Magnetization curves of an Ising model on the bcc lattice, with J₁, J₂ and J₃

The infinite bcc lattice consists of the integer points (x, y, z) with all three coordinates even or all odd, with metric R² = x² + y² + z². Each site has a spin σ = ±1, and H = Σ J σᵢσⱼ, counting each pair once, with couplings labelled by symmetry class.

class | R² | example | pairs per site
1 | 3 | (0,0,0) to (1,1,1) | 4
2 | 4 | (0,0,0) to (2,0,0) | 3
3 | 8 | (0,0,0) to (2,2,0) | 6

Bound the least energy per site E₀ at each magnetization M from 0 to 1, for (J₁, J₂, J₃) = (3, −1, 1), (−4, 3, 2), (10, 7, 1) and (8, 3, 1).

With spatial averages M = ⟨σ⟩ and C = ⟨σᵢσⱼ⟩, the energy per site is E = 4J₁C₁ + 3J₂C₂ + 6J₃C₃. An inequality that holds in every state of a small cluster can be averaged over all the cluster's symmetry images. That makes it a linear constraint on these moments in any configuration, periodic or not. Below, a, b, c, … are the values on a cluster's sites, in order, and brackets give the classes of their pairs. Coexisting domains of two structures attain the chord between their points (M, E). Kanamori's method proves a chord to be E₀ by writing E minus the chord as a sum of nonnegative terms.

For (3, −1, 1), E = 12C₁ − 3C₂ + 6C₃. A search of periodic cells suggests these structures, with moments (M, C₁, C₂, C₃):
I: σ = −1 only where x ≡ 0 mod 2 (2-site cell, B2 order); (0, −1, 1, 1); E = −9
II: σ = −1 only where z ≡ 0 mod 3 (3-site cell, C11b order); (1/3, −1/3, 5/9, 1/9); E = −5
III: σ = −1 only where 2x + z ≡ 0 mod 5 (5-site cell); (3/5, 1/5, 7/15, 1/5); E = 11/5
IV: σ = +1 everywhere; (1, 1, 1, 1); E = 15

On the right triangle a (0,0,0), b (2,0,0), c (0,2,0) [ab, ac in class 2; bc in 3], ⟨(b+c−a)²⟩ = 3 − 4C₂ + 2C₃ ≥ 1, as the sum is odd, so L₁ = 1 − 2C₂ + C₃ ≥ 0.
On the rhombus a (1,−1,−1), b (0,0,0), c (2,0,0), d (1,1,1) [ab, ac, bd, cd in 1; bc in 2; ad in 3], ⟨(a+b+c+d−1)²⟩ = 5 − 8M + 8C₁ + 2C₂ + 2C₃ ≥ 1, so L₂ = 2 − 4M + 4C₁ + C₂ + C₃ ≥ 0.
Chord I–II is exact, as E − (12M − 9) = 3L₁ + 3L₂ ≥ 0.
On (0,0,0), (1,1,1) [in class 1], L₃ = ⟨(1−a)(1−b)⟩ = 1 − 2M + C₁ ≥ 0.
On the tetrahedron a (0,0,0), b (2,0,0), c (0,2,0), d (0,0,2) [ab, ac, ad in 2; bc, bd, cd in 3], ⟨(b+c+d−a−1)²⟩ = 5 − 4M − 6C₂ + 6C₃ ≥ 1, so L₄ = 2 − 2M − 3C₂ + 3C₃ ≥ 0.
On the centred tetrahedron a (0,0,0), b (2,2,0), c (1,1,1), d (2,0,2), e (0,2,2) [ac, bc, cd, ce in 1; ab, ad, ae, bd, be, de in 3], ⟨(a+b+c+d+e−2)²⟩ = 9 − 20M + 8C₁ + 12C₃ ≥ 1, so L₅ = 2 − 5M + 2C₁ + 3C₃ ≥ 0.
Chord II–III is exact, as E − (27M − 14) = 10L₃ + L₄ + L₅ ≥ 0.
On (0,0,0), (2,2,0) [in class 3], L₆ = ⟨(1−a)(1−b)⟩ = 1 − 2M + C₃ ≥ 0.
Chord III–IV is exact, as E − (32M − 17) = 12L₃ + L₄ + 3L₆ ≥ 0.

So in a field, with energy E − hM, M = 0 for 0 < h < 12, M = 1/3 for 12 < h < 27, M = 3/5 for 27 < h < 32 and M = 1 for h > 32. A linear program at fixed M also bounds E₀, starting from the range that the one-site moment leaves each term alone (Fréchet's inequalities). The table gives its bound at the M of I, II and III as larger clusters are admitted, and the worst gap there, relative to the 9 by which I beats a random arrangement with the same M, which has E = 0.

M | 0 | 1/3 | 3/5 | gap
each term alone (Fréchet) | −21 | −9 | 3/5 | 133%
plus L on ≤ 3 sites | −18 | −7 | 9/5 | 100%
plus L on ≤ 4 sites | −9 | −5 | 11/5 | 0
plus L on ≤ 5 sites | −9 | −5 | 11/5 | 0

For (−4, 3, 2), E = −16C₁ + 9C₂ + 12C₃. The candidates are:
V: σ = −1 only where x − z ≡ 0 mod 4 (2-site cell); (0, 0, −1/3, −1/3); E = −7
VI: σ = −1 only where x − z ≡ 0 mod 3 (3-site cell); (1/3, 1/3, 1/9, −1/9); E = −17/3
VII: σ = −1 only at (0,0,0), with periods (1,1,1), (−1,3,−1), (−1,−1,3) (4-site cell); (1/2, 1/4, 0, 0); E = −4
IV: M = 1, E = 5

On the sites of L₅, ⟨(a+b−c+d+e)²⟩ = 5 − 8C₁ + 12C₃ ≥ 1, so L₇ = 1 − 2C₁ + 3C₃ ≥ 0.
On a (1,1,−1), b (0,0,0), c (2,0,0), d (0,2,0), e (2,2,0), f (1,−1,1), g (−1,1,1), k (1,1,1), l (0,0,2), m (2,0,2), o (0,2,2), p (2,2,2), add these lines, whose means follow the arrows:
  3b − 3(a + f + g + k + p) → −12M
  3kp − (ac + ad + ae + cf + dg + fl + fm + gl + go) − 2(ck + dk + ek + kl + km + ko) − 5(ab + bf + bg) − 7bk → −40C₁
  5(ak + fk + gk) + 2(bc + bd + bl) + ce + cm + de + do + lm + lo → 27C₂
  4(af + ag + fg) + 2(be + bm + bo) + cd + cl + dl + em + eo + mo → 24C₃
  3(ap + fp + gp) − (al + am + ao + cg + df + ef + eg + fo + gm) → 0, in a further class 4, with R² = 11
  co + dm + el − 3bp → 0, in a further class 5, with R² = 12
Over 2¹² states the least sum is −17, so L₈ = 17 − 12M − 40C₁ + 27C₂ + 24C₃ ≥ 0.
Chord V–VI is exact, as E − (4M − 7) = (4/3)L₇ + (1/3)L₈ ≥ 0.
On the regular tetrahedron a (0,0,0), b (2,2,0), c (2,0,2), d (0,2,2) [all pairs in class 3], ⟨(a+b+c+d−1)²⟩ = 5 − 8M + 12C₃ ≥ 1, so L₉ = 1 − 2M + 3C₃ ≥ 0.
On the sites of L₅, ⟨(a+b−c+d+e−2)²⟩ = 9 − 12M − 8C₁ + 12C₃ ≥ 1, so L₁₀ = 2 − 3M − 2C₁ + 3C₃ ≥ 0.
On the octahedron a (1,1,−1), b (0,0,0), c (2,0,0), d (0,2,0), e (2,2,0), f (1,1,1) [ab, ac, ad, ae, bf, cf, df, ef in 1; af, bc, bd, ce, de in 2; be, cd in 3], ⟨(b+c+d+e−a−f−1)²⟩ = 7 − 4M − 16C₁ + 10C₂ + 4C₃ ≥ 1, so L₁₁ = 3 − 2M − 8C₁ + 5C₂ + 2C₃ ≥ 0.
Chord VI–VII is exact, as E − (10M − 9) = 2L₉ + (4/5)L₁₀ + (9/5)L₁₁ ≥ 0.
Chord VII–IV is exact, as E − (18M − 13) = 6L₆ + (4/5)L₁₀ + (9/5)L₁₁ ≥ 0.
So M = 0 for 0 < h < 4, M = 1/3 for 4 < h < 10, M = 1/2 for 10 < h < 18 and M = 1 for h > 18. At M = 0 the linear program's bound, with Fréchet's inequalities always kept, drops from −7 to −41/5 without L₇ and −41/5 without L₈. No other single L matters there.

For (10, 7, 1), E = 40C₁ + 21C₂ + 6C₃. The candidates are:
VIII: σ = −1 only where x + y + z ≡ 0, 1 mod 4 (4-site cell, B32 order); (0, 0, −1, 1); E = −15
IX: σ = −1 only where x + y + z ≡ 0, 2 mod 5 (5-site cell); (1/5, −2/5, 1/5, 1/5); E = −53/5
X: σ = −1 only where x + y + z ≡ 0 mod 3 (3-site cell); (1/3, 0, −1/3, 1/3); E = −5
XI: σ = −1 only where x + y + z ≡ 0 mod 4 (4-site cell, D0₃ order); (1/2, 0, 0, 1); E = 6
XII: σ = −1 only at (0,0,0), (2,2,0), (−1,3,1), (0,−2,2), (−2,0,2), (1,1,3), with periods (4,4,0), (4,0,4), (0,4,4) (32-site cell); (5/8, 1/4, 1/4, 1/2); E = 73/4
XIII: σ = −1 only where x − 4y + z ≡ 0 mod 12 (6-site cell); (2/3, 1/3, 1/3, 4/9); E = 23
XIV: σ = −1 only at (0,0,0), with periods (2,2,2), (2,−2,2), (−2,2,2) (8-site cell); (3/4, 1/2, 1/2, 1/2); E = 67/2
IV: M = 1, E = 67

On the sites of L₁₁, ⟨(a+b+c+d+e+f−1)²⟩ = 7 − 12M + 16C₁ + 10C₂ + 4C₃ ≥ 1, so L₁₂ = 3 − 6M + 8C₁ + 5C₂ + 2C₃ ≥ 0.
On the sites of L₁₁, ⟨(2a+b+c+d+e+2f−1)²⟩ = 13 − 16M + 32C₁ + 16C₂ + 4C₃ ≥ 1, so L₁₃ = 3 − 4M + 8C₁ + 4C₂ + C₃ ≥ 0.
Chord VIII–IX is exact, as E − (22M − 15) = L₁₂ + 4L₁₃ ≥ 0.
On the tetrahedron a (0,0,0), b (2,0,0), c (1,−1,1), d (1,1,1) [ac, ad, bc, bd in 1; ab, cd in 2], ⟨(a+b+c+d−1)²⟩ = 5 − 8M + 8C₁ + 4C₂ ≥ 1, so L₁₄ = 1 − 2M + 2C₁ + C₂ ≥ 0.
On the sites of L₁₁, ⟨(a+b+c+d+e+2f−2)²⟩ = 13 − 28M + 24C₁ + 12C₂ + 4C₃ ≥ 1, so L₁₅ = 3 − 7M + 6C₁ + 3C₂ + C₃ ≥ 0.
Chord IX–X is exact, as E − (42M − 19) = L₁₂ + 4L₁₄ + 4L₁₅ ≥ 0.
On (0,0,0), (2,0,0) [in class 2], L₁₆ = ⟨(1−a)(1−b)⟩ = 1 − 2M + C₂ ≥ 0.
On a (1,1,−1), b (0,0,0), c (2,0,0), d (0,2,0), e (1,1,1) [ab, ac, ad, be, ce, de in 1; ae, bc, bd in 2; cd in 3], ⟨(a+b+c+d+e−2)²⟩ = 9 − 20M + 12C₁ + 6C₂ + 2C₃ ≥ 1, so L₁₇ = 4 − 10M + 6C₁ + 3C₂ + C₃ ≥ 0.
Chord X–XI is exact, as E − (66M − 27) = 2L₁₄ + L₁₆ + 6L₁₇ ≥ 0.
On the sites of L₁₁, ⟨(a+b+c+d+e+f−3)²⟩ = 15 − 36M + 16C₁ + 10C₂ + 4C₃ ≥ 1, so L₁₈ = 7 − 18M + 8C₁ + 5C₂ + 2C₃ ≥ 0.
Chord XI–XII is exact, as E − (98M − 43) = 16L₃ + 6L₁₆ + 3L₁₈ ≥ 0.
On a (0,0,0), b (2,0,0), c (0,2,0), d (2,2,0), e (1,−1,1), f (−1,1,1), g (1,1,1), k (3,1,1), l (1,3,1), m (0,0,2), o (2,0,2), p (0,2,2), r (2,2,2), add:
  −5(e + f + k + l) − 6(a + b + c + d + m + o + p + r) − 8g → −76M
  ae + af + ag + be + bg + bk + cf + cg + cl + dg + dk + dl + em + eo + fm + fp + gm + go + gp + gr + ko + kr + lp + lr → 24C₁
  ab + ac + am + bd + bo + cd + cp + dr + eg + fg + gk + gl + mo + mp + or + pr → 16C₂
  ao + ap + bm + br + cm + cr + do + dp + ef + ek + fl + kl → 12C₃
Over 2¹³ states the least sum is −32, so L₁₉ = 8 − 19M + 6C₁ + 4C₂ + 3C₃ ≥ 0.
Chord XII–XIII is not proved: E − (114M − 585/11) = (272/11)L₃ + (122/11)L₁₆ + (9/11)L₁₈ + (16/11)L₁₉ ≥ 0 falls 2/11 short, at moments (7/11, 3/11, 3/11, 5/11) for which no structure was found.
On a (1,1,−1), b (0,0,0), c (2,0,0), d (0,2,0), e (2,2,0), f (1,−1,1), g (−1,1,1), k (1,1,1), l (3,1,1), m (1,3,1), o (0,0,2), p (2,0,2), r (0,2,2), s (2,2,2), t (1,1,3), add:
  −7(a + f + g + l + m + t) − 8(b + c + d + e + o + p + r + s) − 10k → −116M
  ab + ac + ad + ae + bf + bg + bk + cf + ck + cl + dg + dk + dm + ek + el + em + fo + fp + go + gr + ko + kp + kr + ks + lp + ls + mr + ms + ot + pt + rt + st → 32C₁
  ak + bc + bd + bo + ce + cp + de + dr + es + fk + gk + kl + km + kt + op + or + ps + rs → 18C₂
  af + ag + al + am + be + bp + br + cd + co + cs + do + ds + ep + er + fg + fl + ft + gm + gt + lm + lt + mt + os + pr → 24C₃
Over 2¹⁵ states the least sum is −50, so L₂₀ = 25 − 58M + 16C₁ + 9C₂ + 12C₃ ≥ 0.
Chord XIII–XIV is exact, as E − (126M − 61) = 32L₃ + (33/2)L₁₆ + (1/2)L₂₀ ≥ 0.
Chord XIV–IV is exact, as E − (134M − 67) = 40L₃ + 6L₆ + 21L₁₆ ≥ 0.
So M = 0 for 0 < h < 22, M = 1/5 for 22 < h < 42, M = 1/3 for 42 < h < 66, M = 1/2 for 66 < h < 98, M = 3/4 for 126 < h < 134 and M = 1 for h > 134. This leaves out the structures next to an unproved chord. At M = 0 the linear program's bound drops from −15 to −743/47 without L₁₂ and −53/3 without L₁₃. No other single L matters there.

For (8, 3, 1), E = 32C₁ + 9C₂ + 6C₃. The candidates are:
I: M = 0, E = −17
XV: σ = −1 only at (0,0,0), (0,2,0), (0,0,2), with periods (2,2,2), (2,−2,2), (−2,2,2) (8-site cell); (1/4, −1/2, 1/2, 1/2); E = −17/2
II: M = 1/3, E = −5
XVI: σ = −1 only where 3x − z ≡ 0 mod 8 (4-site cell); (1/2, 0, 1/3, 1/6); E = 4
XIII: M = 2/3, E = 49/3
XIV: M = 3/4, E = 47/2
IV: M = 1, E = 47

Chord I–XV is exact, as E − (34M − 17) = 6L₂ + 2L₃ + 3L₁₄ ≥ 0.
On a (1,1,−1), b (0,0,0), c (2,0,0), d (0,2,0), e (1,−1,1), f (−1,1,1), g (1,1,1), k (0,0,2), add:
  −5(a + c + d + e + f + k) − 9(b + g) → −48M
  4bg + 3(ab + be + bf + cg + dg + gk) + 2(ac + ad + ce + df + ek + fk) → 34C₁
  2(ag + bc + bd + bk + eg + fg) → 12C₂
  ae + af + cd + ck + dk + ef → 6C₃
Over 2⁸ states the least sum is −20, so L₂₁ = 10 − 24M + 17C₁ + 6C₂ + 3C₃ ≥ 0.
Chord XV–II is exact, as E − (42M − 19) = 3L₂ + 3L₃ + L₂₁ ≥ 0.
On a cluster of 11 sites, optimized weights (not listed), checked on all 2¹¹ states, give L₂₂ = 17 − 40M + 24C₁ + 7C₂ + 4C₃ ≥ 0.
Chord II–XVI is exact, as E − (54M − 23) = (4/7)L₃ + (2/7)L₅ + (9/7)L₂₂ ≥ 0.
Chord XVI–XIII is not proved: E − (74M − 233/7) = (120/7)L₃ + (9/7)L₁₈ + (2/7)L₂₀ ≥ 0 falls 2/7 short, at moments (3/5, 1/5, 11/35, 11/35) for which no structure was found.
Chord XIII–XIV is exact, as E − (86M − 41) = 24L₃ + (9/2)L₁₆ + (1/2)L₂₀ ≥ 0.
Chord XIV–IV is exact, as E − (94M − 47) = 32L₃ + 6L₆ + 9L₁₆ ≥ 0.
So M = 0 for 0 < h < 34, M = 1/4 for 34 < h < 42, M = 1/3 for 42 < h < 54, M = 3/4 for 86 < h < 94 and M = 1 for h > 94. This leaves out the structures next to an unproved chord.

The searches whose results were kept took 2 s.